Density-matrix bounds for H₂BNCO as the C–O bond stretches, (8e, 8o)

The model geometry is planar C2v, with these bond lengths in Å: C–O 1.17; C–N 1.20; B–N 1.41; each B–H 1.20. Angles: O–C–N 180°, C–N–B 180°, H1–B–N 119°. From there C–O is set to r = 1.17, 1.4, 1.7, 2, 2.3 and 2.9 Å, the pieces moving rigidly. At each point H is the Coulomb Hamiltonian of 8 electrons in the 8 natural orbitals of a ¹A₁ CASSCF/cc-pVDZ solution, with 10 inner orbitals (7 a₁, 1 b₁, 2 b₂) kept full. This finite model is defined by its integrals in double precision, and its lower bounds say nothing about the continuum.

Orbitals at 1.17 Å (C2v labels; main atomic weights):
1 (a₁): σ(C–N); N 2p 36%, C 2s 34%
2 (a₁): σ(C–O); O 2p 54%, C 2p 31%
3 (b₁): π(C–O); O 2p 75%, C 2p 20%
4 (b₂): in-plane π(C–N); N 2p 69%, C 2p 24%
5 (b₂): in-plane π*(C–O, C–N); C 2p 53%, N 2p 29%
6 (b₁): π*(C–O, C–N); C 2p 53%, O 2p 22%, non-valence 14%
7 (a₁): σ*(C–O, C–N); C 2s 55%, O 2p 16%
8 (a₁): σ*(C–O, C–N); C 2p 43%, N 2s 16%, N 2p 14%, non-valence 10%

E(r) is H's lowest singlet eigenvalue, in millihartree (mEh) from −193.067 hartree. The correlation energy will mean its depth below the restricted Hartree–Fock solution of H that is reached from Φ, the closed-shell determinant of these orbitals with most weight in that state. How do the lower bounds hold up along this path, and do MP2 or coupled cluster fall below them?

Energy bounds are rounded outwards (lower ones down, upper ones up), and MP2, CCSD and CCSD(T) energies towards E. The bounds' gaps, and the percentages that follow, come from the printed numbers.

⟨H⟩ is linear in the one- and two-electron density matrices (the moments), so its minimum under conditions that every state obeys is a lower bound, here certified in interval arithmetic. The minimizing moments are called the optimum. With annihilators a, occupations n = a†a and their total N, ⟨B†B⟩ ≥ 0 for any linear combination B of monomials aa (D), a†a† (Q) or a†a (G). For aaa (T1) or a†aa (T2), the three-electron terms cancel in ⟨B†B + BB†⟩ ≥ 0. The moments are spin-invariant, and obey the sum rules ⟨X(N − 8)⟩ = ⟨XS_z⟩ = 0 for X = 1 or a†a.

Full CI gives the trial state Ψ (¹A₁), which is numerically exact, so the gaps below are the lower bounds' own slack.
r | natural occupations | weight of Φ | correlation energy | E ≤
1.17 Å | 1.99 1.98 1.96 1.96 0.04 0.04 0.02 0.01 | 0.95 | 110 | −110.052
1.4 Å | 1.98 1.96 1.95 1.94 0.06 0.05 0.05 0.01 | 0.92 | 136 | −58.174
1.7 Å | 1.98 1.94 1.92 1.91 0.09 0.08 0.06 0.01 | 0.89 | 143 | 41.795
2 Å | 1.99 1.94 1.89 1.89 0.14 0.08 0.06 0.01 | 0.86 | 113 | 111.584
2.3 Å | 1.99 1.95 1.95 1.59 0.41 0.06 0.04 0.01 | 0.75 | 94.8 | 139.242
2.9 Å | 1.99 1.96 1.95 1.13 0.87 0.05 0.03 0.01 | 0.54 | 107 | 137.447

Lower bounds, with each gap as a share of the correlation energy:
r | DQ | DQG | DQG+T1 | DQG+T1+T2
1.17 Å | −454 (313%) | −119.15 (8.3%) | −112.97 (2.7%) | −110.355 (0.28%)
1.4 Å | −502 (326%) | −72.75 (11%) | −62.93 (3.5%) | −58.980 (0.59%)
1.7 Å | −662 (492%) | 19.7 (15%) | 33.97 (5.5%) | 40.160 (1.1%)
2 Å | −775 (785%) | 82.8 (25%) | 101.28 (9.1%) | 110.127 (1.3%)
2.3 Å | −869 (1064%) | 117.0 (23%) | 131.28 (8.4%) | 138.290 (1.0%)
2.9 Å | −977 (1042%) | 126.22 (10%) | 134.39 (2.9%) | 137.204 (0.23%)
mean seconds | 0.08 | 0.1 | 0.3 | 2.1

Next is the DQG optimum, uncertified. An eigenvalue is the least value of a condition's mean square over B with coefficients of norm 1 (– if above −10⁻⁵). At 2.3 Å and 2.9 Å another singlet is so close that the optimum may resemble a mixture of states.
r | DQG gap | largest difference from Ψ's occupations | T1 eigenvalue | T2 eigenvalue | gap closed by T1
1.17 Å | 9.098 | 0.0045 | −0.0064 | −0.0092 | 68%
1.4 Å | 14.576 | 0.0091 | −0.011 | −0.013 | 67%
1.7 Å | 22.095 | 0.019 | −0.015 | −0.020 | 65%
2 Å | 28.784 | 0.049 | −0.021 | −0.031 | 64%
2.3 Å | 22.242 | 0.056 | −0.022 | −0.031 | 64%
2.9 Å | 11.227 | 0.038 | −0.015 | −0.021 | 73%

At 1.17 Å, Ψ has the leading weights |22220000⟩ 0.948, |22202000⟩ 0.013, |22020200⟩ 0.012 (digits are occupations of that point's natural orbitals, in order). The DQG optimum violates T1, for example on orbitals 2 [σ(C–O)], 3 [π(C–O)], 4 [in-plane π(C–N)], 6 [π*(C–O, C–N)] and 7 [σ*(C–O, C–N)]. Take B₁ = a₆↑a₄↑a₂↓ and B₂ = a₇↓a₄↑a₃↑ (braces are anticommutators).
rounded mean of | Ψ | DQG
{B₁†, B₁} = n₂↓n₄↑n₆↑ + (1−n₂↓)(1−n₄↑)(1−n₆↑) = 1 − n₂↓ − n₄↑ − n₆↑ + n₂↓n₄↑ + n₂↓n₆↑ + n₄↑n₆↑ | 0.0153 | 0.0184
{B₂†, B₂} = n₃↑n₄↑n₇↓ + (1−n₃↑)(1−n₄↑)(1−n₇↓) | 0.0069 | −0.0001
{B₁†, B₂} = [n₄↑ + (1−n₄↑)]a†₂↓a†₆↑a₇↓a₃↑ = a†₂↓a†₆↑a₇↓a₃↑ | −0.0060 | −0.0078
The last column's −0.0001 for B₂ is already impossible, and the cross term makes it worse. For B = B₁ + 2B₂, ⟨B†B + BB†⟩ = 0.0184 − 4×0.0001 − 4×0.0078 = −0.0132, against 0.0189 in Ψ. Alone, this 2×2 block gives E ≥ −119.13, closing 0.2% of the gap.

That optimum also violates T2, for example on orbitals 1 [σ(C–N)], 3 [π(C–O)] and 4 [in-plane π(C–N)]. For B = a†₁↓a₄↑a₃↑, {B†, B} = (1−n₁↓)n₃↑n₄↑ + n₁↓(1−n₃↑)(1−n₄↑) = n₁↓ − n₁↓n₃↑ − n₁↓n₄↑ + n₃↑n₄↑ has the mean 0.004 in Ψ, but −0.002 in that optimum. Alone, this inequality gains next to nothing.

At 2 Å, where the DQG gap is largest in mEh, Ψ has the leading weights |22220000⟩ 0.862, |22111100⟩ 0.050, |20220020⟩ 0.020. The DQG optimum violates T2, for example on orbitals 3 [σ(C–O)], 5 [σ*(C–O)] and 6 [π*(C–O, C–N)]. Take B₁ = a†₆↓a₆↑a₅↑ and B₂ = a†₃↓a₅↑a₃↑.
rounded mean of | Ψ | DQG
{B₁†, B₁} = n₅↑n₆↑(1−n₆↓) + (1−n₅↑)(1−n₆↑)n₆↓ = n₆↓ + n₅↑n₆↑ − n₅↑n₆↓ − n₆↑n₆↓ | 0.014 | 0.007
{B₂†, B₂} = n₃↑(1−n₃↓)n₅↑ + (1−n₃↑)n₃↓(1−n₅↑) | 0.008 | −0.003
{B₁†, B₂} = −[n₅↑ + (1−n₅↑)]a†₃↓a†₆↑a₆↓a₃↑ = −a†₃↓a†₆↑a₆↓a₃↑ | −0.008 | −0.012
The last column's −0.003 for B₂ is already impossible, and the cross term makes it worse. For B = B₁ + B₂, ⟨B†B + BB†⟩ = 0.007 − 0.003 − 2×0.012 = −0.020, against 0.006 in Ψ. Alone, this 2×2 block gives E ≥ 84.1, closing 4.5% of the gap.

That optimum also violates T1, for example on orbitals 3 [σ(C–O)], 4 [O 2pπ], 5 [σ*(C–O)] and 6 [π*(C–O, C–N)]. Take B₁ = a₅↑a₄↓a₄↑ and B₂ = a₆↑a₄↑a₃↓.
rounded mean of | Ψ | DQG
{B₁†, B₁} = n₄↑n₄↓n₅↑ + (1−n₄↑)(1−n₄↓)(1−n₅↑) = 1 − n₄↑ − n₄↓ − n₅↑ + n₄↑n₄↓ + n₄↑n₅↑ + n₄↓n₅↑ | 0.023 | 0.016
{B₂†, B₂} = n₃↓n₄↑n₆↑ + (1−n₃↓)(1−n₄↑)(1−n₆↑) | 0.006 | 0.002
{B₁†, B₂} = −[n₄↑ + (1−n₄↑)]a†₄↓a†₅↑a₆↑a₃↓ = −a†₄↓a†₅↑a₆↑a₃↓ | 0.010 | 0.016
In the last column the cross term's size exceeds the Cauchy–Schwarz limit √(0.016×0.002) = 0.006. For B = B₁ − B₂, ⟨B†B + BB†⟩ = 0.016 + 0.002 − 2×0.016 = −0.014, against 0.009 in Ψ. Alone, this 2×2 block gives E ≥ 83.5, closing 2.4% of the gap.

At 2.9 Å, Ψ has the leading weights |22220000⟩ 0.537, |22202000⟩ 0.414, |22020200⟩ 0.011. The DQG optimum violates T2, for example on orbitals 3 [in-plane π(C–N)], 4 [O 2pπ] and 5 [O 2p]. For B = a†₃↓a₅↑a₄↑, {B†, B} = (1−n₃↓)n₄↑n₅↑ + n₃↓(1−n₄↑)(1−n₅↑) = n₃↓ − n₃↓n₄↑ − n₃↓n₅↑ + n₄↑n₅↑ has the rounded mean 0.000 in Ψ, but −0.008 in that optimum. Alone, this inequality, the better of two tried, gives E ≥ 126.69, closing 4.2% of the gap.

MP2, CCSD (iterated from the CISD amplitudes) and CCSD(T) are floating-point values for the same H, on the restricted Hartree–Fock solution that Φ relaxes to.
r | HOMO–LUMO gap (hartree) | MP2 | CCSD | CCSD(T)
1.17 Å | 0.91 | −89.4 | −109.33 | −109.76
1.4 Å | 0.80 | −31.3 | −56.19 | −57.40
1.7 Å | 0.69 | 86.5 | 46.5 | 43.59
2 Å | 0.65 | 155.9 | 115.9 | 113.7
2.3 Å | 0.62 | 178.1 | 140.45 | 139.60
2.9 Å | 0.57 | 190.3 | 138.29 | 137.74
All the values shown lie above the upper bounds, and so above E.

One point's lower bound and another's upper bound enclose E(2.9 Å) − E(1.17 Å), which the trial energies put at 247.499.
conditions | at least | at most | width over that
DQG | 126.22 − (−110.052) = 236.272 | 137.447 − (−119.15) = 256.597 | 8.2%
DQG+T1 | 134.39 − (−110.052) = 244.442 | 137.447 − (−112.97) = 250.417 | 2.4%
DQG+T1+T2 | 137.204 − (−110.052) = 247.256 | 137.447 − (−110.355) = 247.802 | 0.22%
DQG proves that 1.17 Å is the lowest of these points in this orbital space, whereas DQ cannot rule out 1.4 Å, 1.7 Å, 2 Å, 2.3 Å or 2.9 Å.